The Neumann gap of a hexomino

· · · A
B C D E
F · · ·

With ∂ψ/∂n = 0 on the boundary of these 6 unit squares, the continuum −∇² has λ₁ = 0. Bound λ₂. Where does the comparison with a graph lose?

Bounds are rounded outwards (lower ones down, upper ones up). Widths come from the printed bounds.

Let m be the mean of ψ on a square. Over adjacent pairs, Σ(m − m′)² ≤ ∫|∇ψ|², and the variance within the squares is at most ∫|∇ψ|²/π². Adding the variances between and within them gives 1/λ₂ ≤ 1/a + 1/π², where a is the gap of the squares' graph Laplacian.

The graph is a tree. Join every pair of squares by its path. By Cauchy–Schwarz, 6/a is at most the largest total length of the paths through one link.

link | smaller side | sizes | each side's summed distances to it | total length
CD | BCF | 3, 3 | 3, 3 | 3×3 + 3×3 + 3×3 = 27
BC | BF | 2, 4 | 1, 6 | 2×4 + 4×1 + 2×6 = 24
DE | AE | 2, 4 | 1, 6 | 2×4 + 4×1 + 2×6 = 24
AE | A | 1, 5 | 0, 10 | 5 + 10 = 15
BF | F | 1, 5 | 0, 10 | 5 + 10 = 15

So a ≥ 2/9 and λ₂ ≥ 0.217. The Laplacian has the diagonal (1, 2, 2, 2, 2, 1). With 0.267 taken off it, the pivots are 0.733, 1.73, 1.16, 0.868, −0.783, 0.0031. Only E's is negative, so a > 0.267 and λ₂ ≥ 0.259. From above, try a bilinear ψ with these corner values:

  ·   ·   ·  24  23
−20 −14   0  17  22
−22 −17   0  14  20
−23 −24   ·   ·   ·

Summed from A to F, ∫|∇ψ|² = (156 + 220 + 1464 + 1464 + 220 + 156)/6 = 1840/3, ∫ψ² = (16710 + 12100 + 2892 + 2892 + 12100 + 16710)/36 = 15851/9 and ∫ψ = 0. Without its mean, ψ gives λ₂ ≤ 0.349. On triangles of diameter h, Crouzeix–Raviart elements with Liu's correction, and conforming linear ones, give these lower and upper bounds:

h | edges | lower | upper | width/upper | time
1 | 43 | 0.292 | 0.348 | 16% | 5 ms
1/2 | 158 | 0.306 | 0.328 | 6.7% | 9 ms
1/4 | 604 | 0.3124 | 0.3205 | 2.5% | 20 ms
1/8 | 2360 | 0.3147 | 0.3179 | 1.0% | 70 ms (also bounding λ₃ to λ₆)

Test each step on an accurate normalized trial state, of energy 0.3162 (uncertified). Its Σ(m − m′)² is 0.267, which is 84% of that energy. Its means carry 97.6% of the norm, and their Rayleigh quotient on the graph is 0.274, against a ≈ 0.268. The largest jumps in m are 0.35 at CD, 0.25 at DE, 0.25 at BC and 0.10 at AE.